Is there a gap in a chain of 3 species with biased exchange?

Each site of an infinite chain has the states |0⟩, |1⟩, |2⟩, and H = Σhᵢ, where hᵢ acts on 2 consecutive sites as P₁ + P₂ + P₃ + (1/2)P₄, with orthogonal projectors on
P₁: 3|01⟩ − |10⟩
P₂: |02⟩ − 3|20⟩
P₃: 2|12⟩ − 3|21⟩
P₄: |11⟩
Bound Δ, the infimum of the positive spectrum over all finite defects and domain walls between zero-energy states.

All bounds are rounded outwards (lower ones down, upper ones up). The percentage after “at least” comes from the printed bounds, and is rounded down.

The moves conserve the counts N(1) and N(2). Up to period 3, the repeating patterns on which no term acts are 0 and 2.

Upper bounds. H maps a finite defect in such patterns only to other shapes and positions of it, and any positive level among these is at least Δ (z is the Bloch phase per step, tried at ±1). A search of hundreds of defects for low levels gave these examples:
- …000 1 000… only hops, in steps of 1. On it 10H = 10 − 3z − 3z⁻¹. At z = 1 this is 2/5.
- …222 1 222… only hops, in steps of 1. On it 13H = 13 − 6z − 6z⁻¹. At z = 1 this is 1/13.

On 3 sites, h₁+h₂ splits the strings on which it acts into connected classes:
001 010 100 (and 2 more with this spectrum): [[9,−3,0], [−3,10,−3], [0,−3,1]]/10, eigenvalues 0, 7/10, 13/10
011 101 110: [[14,−3,0], [−3,10,−3], [0,−3,6]]/10, characteristic polynomial (x − 1)(50x² − 100x + 33), eigenvalues (10 − √34)/10, 1, (10 + √34)/10
012 021 102 120 201 210: [[157,−60,−39,0,0,0], [−60,103,0,0,−39,0], [−39,0,26,−39,0,0], [0,0,−39,157,0,−60], [0,−39,0,0,234,−39], [0,0,0,−60,−39,103]]/130, characteristic polynomial x(x − 2)(1300x² − 2600x + 967)², eigenvalues 0, 0.494 (×2), 1.51 (×2), 2
111: 1
112 121 211: [[21,−12,0], [−12,26,−12], [0,−12,31]]/26, characteristic polynomial (x − 1)(676x² − 1352x + 363), eigenvalues (26 − √313)/26, 1, (26 + √313)/26
122 212 221: [[4,−6,0], [−6,13,−6], [0,−6,9]]/13, eigenvalues 0, 7/13, 19/13

Lower bounds. Let εₘ be the least nonzero level of m consecutive terms with open ends. Terms more than 1 apart commute, so their products are ≥ 0, and ‖h‖ ≤ 1. Squaring the block and adding its translates, as Knabe did, then gives Δ ≥ (mεₘ − 1)/(m − 1), which no length below makes positive. Gosset and Mozgunov's weights j(m + 1 − j) on the terms give (28/27)(ε₆ − 3/28) at m = 6. A semidefinite program also finds a γ for which H² − γH splits into positive m-term pieces and positive distant products, so Δ ≥ γ.
m | largest matrix | εₘ ≥ | in the class of | Gosset–Mozgunov | unknowns in the program | γ | seconds
2 | 6 | 0.3195 | 112 | none | 4 | 0.0769230 | 0.03
3 | 12 | 0.2351 | 1122 | none | – | not run | <0.01
4 | 30 | 0.1886 | 11222 | none | – | not run | 0.02
5 | 90 | 0.1601 | 112222 | 0.0188 | – | not run | 0.06
6 | 210 | 0.1413 | 1122222 | 0.0354 | – | not run | 0.2

A short certificate, checked exactly, is M = {h₁,h₂} + ΣᵢΣ_P aᵢ(P) g(P) Pᵢ ≥ 0, where h = Σg(P) P:
projector | g | a₁, a₂ | g − Σa
P₁ | 1 | 2/3, 10/39 | 1/13
P₂ | 1 | 1/3, 23/39 | 1/13
P₃ | 1 | 6/13, 6/13 | 1/13
P₄ | 1/2 | 1/2, −1/13 | 1/13
The anticommutators have total weight 1 at distance 1, as in H², and farther terms commute and have products ≥ 0. So the translates of M add up to at most H² − (1/13)H, and Δ ≥ 1/13. On each class of connected states on which a term acts, M is
001 010 100: [[900,−1353,351], [−1353,3142,−897], [351,−897,260]]/3900, eigenvalues 0, 0.0714, 1.03
002 020 200 (and 1 more with this spectrum): [[230,−807,351], [−807,2902,−1443], [351,−1443,1170]]/3900, eigenvalues 0, 0.0963, 1.01
011 101 110: [[5700,−2418,351], [−2418,1862,−1002], [351,−1002,1465]]/3900, eigenvalues 0.0545, 0.472, 1.79
012 021 102 120 201 210: eigenvalues 0, 0.000546, 0.0130, 1.53, 1.58, …
111: 37/52
112 121 211: [[473,−396,144], [−396,600,−516], [144,−516,658]]/676, eigenvalues 0.0112, 0.598, 1.95
122 212 221: [[24,−60,36], [−60,150,−90], [36,−90,54]]/169, eigenvalues 0 (×2), 228/169

The certificate meets the last defect's level, so Δ = 1/13 exactly. The level ε₆ exceeds Δ by at least 83%.